Quantum bond vibrations in the dication of p-terphenyl, C₁₈H₁₄²⁺

In a Su–Schrieffer–Heeger model without Coulomb terms, 16 π electrons in all, each of spin ½, move on 18 carbon atoms, bonded along 1–2–3–4–5–6–7–8–9–10–11–12–7, 1–6, 10–13–14–15–16–17–18–13. The one-electron matrix h has −t on each of the 20 bonds, and each t is the coordinate of its own untruncated oscillator, with the potential (t − 1)²/κ and the quantum ω. In units of an unstrained bond's hopping, κ = 0.4 and ω = 0.1. Enclose the ground energy E, counted from the free oscillators' zero-point energy.

Bounds are rounded outwards (lower ones down, upper ones up), and both terms of a bond's energy are rounded so as to lower it. The tables' gaps come from the printed numbers.

At t = 1, det(x + h) = (x − 1)⁴(x + 1)⁴(x⁵ − 8x³ + 2x² + 15x − 8)(x⁵ − 8x³ − 2x² + 15x + 8). The occupied Hückel levels are −2.348, −2.154, −1.845, −1.447, −1.000, −1.000, −1.000, −1.000, which before rounding give −23.587. A Lewis structure that doubles 1–6, 2–3, 4–5, 7–12, 8–9, 10–11, 13–18, 14–15, at t = 1.4, gives E ≤ −8·2.4 = −19.2.

At any geometry the electrons' energy is at least −tr|X| − 2μ, with X = h − μ, and tr|X| ≤ tr(A + XA⁻¹X)/2 for every matrix A > 0. That is quadratic in the t's, so H lies above a set of softened harmonic oscillators. For μ = 0 and a diagonal A, each atom adds −A/2. A bond gains −ct², with c the mean of 1/A on its two atoms, and its ground energy is −c/(1 − κc) + (ω/2)(√(1 − κc) − 1).
A = 1.9, as in McClelland's bound, gives E ≥ −18·0.95 − 20(0.6667 + 0.0056) = −30.546. Better, take A = 1.8 on the 14 atoms with two bonds and 2.2 on the four atoms with three bonds:
ten bonds of type 2–2: c = 5/9, 1 − κc = 7/9, energy −0.7143 − 0.006
eight bonds of type 2–3: c = 50/99, 1 − κc = 79/99, energy −0.633 − 0.0054
two bonds of type 3–3: c = 5/11, 1 − κc = 9/11, energy −0.5556 − 0.0048
So E ≥ −(14·1.8 + 4·2.2)/2 − 10·0.7203 − 8·0.6384 − 2·0.5604 = −30.431.

From above, relaxing the bonds to t = 1 + κp, with p the bond order, moves the levels to −2.87, −2.65, −2.30, −1.75, −1.32, −1.29, −1.29, −1.22, at an elastic cost of 2.899. From the unrounded levels, that determinant gives E ≤ −26.478, and mixing in states with one phonon and one electron–hole pair gives E ≤ −26.529 (40 ms). The unrounded levels' HOMO–LUMO gap goes from 0.407 to 0.558. The tables give upper minus lower bound relative to the upper bound's gain over Hückel, here 2.942. The choice A = |X|, with μ at the Fermi level, makes the inequality exact at one geometry. At the relaxed one its diagonal is 1.65, 1.70, 1.68, 1.70, 1.65, 1.96, 1.95, 1.66, 1.66, 1.95, 1.66, 1.66, 1.96, 1.65, 1.70, 1.68, 1.70, 1.65. The first two rows are worked above, and each later bound is a separate certificate with a full matrix A.
A | E ≥ | gap
a number | −30.546 | 137%
by number of bonds | −30.431 | 133%
|X| with every t ≈ 1.24 | −27.026 | 17%
|X| at the relaxed geometry | −26.766 | 8.1%
optimized (40 ms) | −26.739 | 7.1%

At the relaxed geometry the comparison potential touches the true one and is convex, so for classical nuclei that geometry is the global minimum (to 10⁻⁶ in energy). The optimized A leaves frequencies of 0.66 to 0.87 times ω. Against the determinant it loses 0.261, 5.2% of that in the potential's minimum and 94.8% in zero-point energy, while the phonon admixture gains 0.051. Uncertified:
bonds | Hückel p | relaxed t | mean t in the lower bound
1–2, 4–5, 14–15, 17–18 | 0.72 | 1.29 | 1.28
1–6, 5–6, 13–14, 13–18 | 0.50 | 1.20 | 1.20
2–3, 3–4, 15–16, 16–17 | 0.61 | 1.24 | 1.24
6–7, 10–13 | 0.54 | 1.22 | 1.21
7–8, 7–12, 9–10, 10–11 | 0.46 | 1.17 | 1.18
8–9, 11–12 | 0.79 | 1.32 | 1.31

one change | range of relaxed t | E ≥, relaxed A | E ≥, optimized A | E ≤ | gap
ω = 0.03 | as above | −26.565 | −26.560 | −26.494 | 2.3%
ω = 0.3 | as above | −27.340 | −27.193 | −26.611 | 19%
ω = 0.5 | as above | −27.915 | −27.594 | −26.677 | 30%
ω = 1 | as above | −29.351 | −28.471 | −26.801 | 52%
κ = 0.1 | 1.05 to 1.08 | −24.392 | −24.386 | −24.324 | 8.4%
κ = 0.2 | 1.09 to 1.16 | −25.188 | −25.175 | −25.060 | 7.8%
κ = 0.3 | 1.13 to 1.24 | −25.979 | −25.959 | −25.795 | 7.4%
κ = 1.2 | 1.48 to 2.00 | unstable | −32.925 | −32.406 | 5.9%
κ = 1.5 | 1.59 to 2.26 | unstable | −35.261 | −34.613 | 5.9%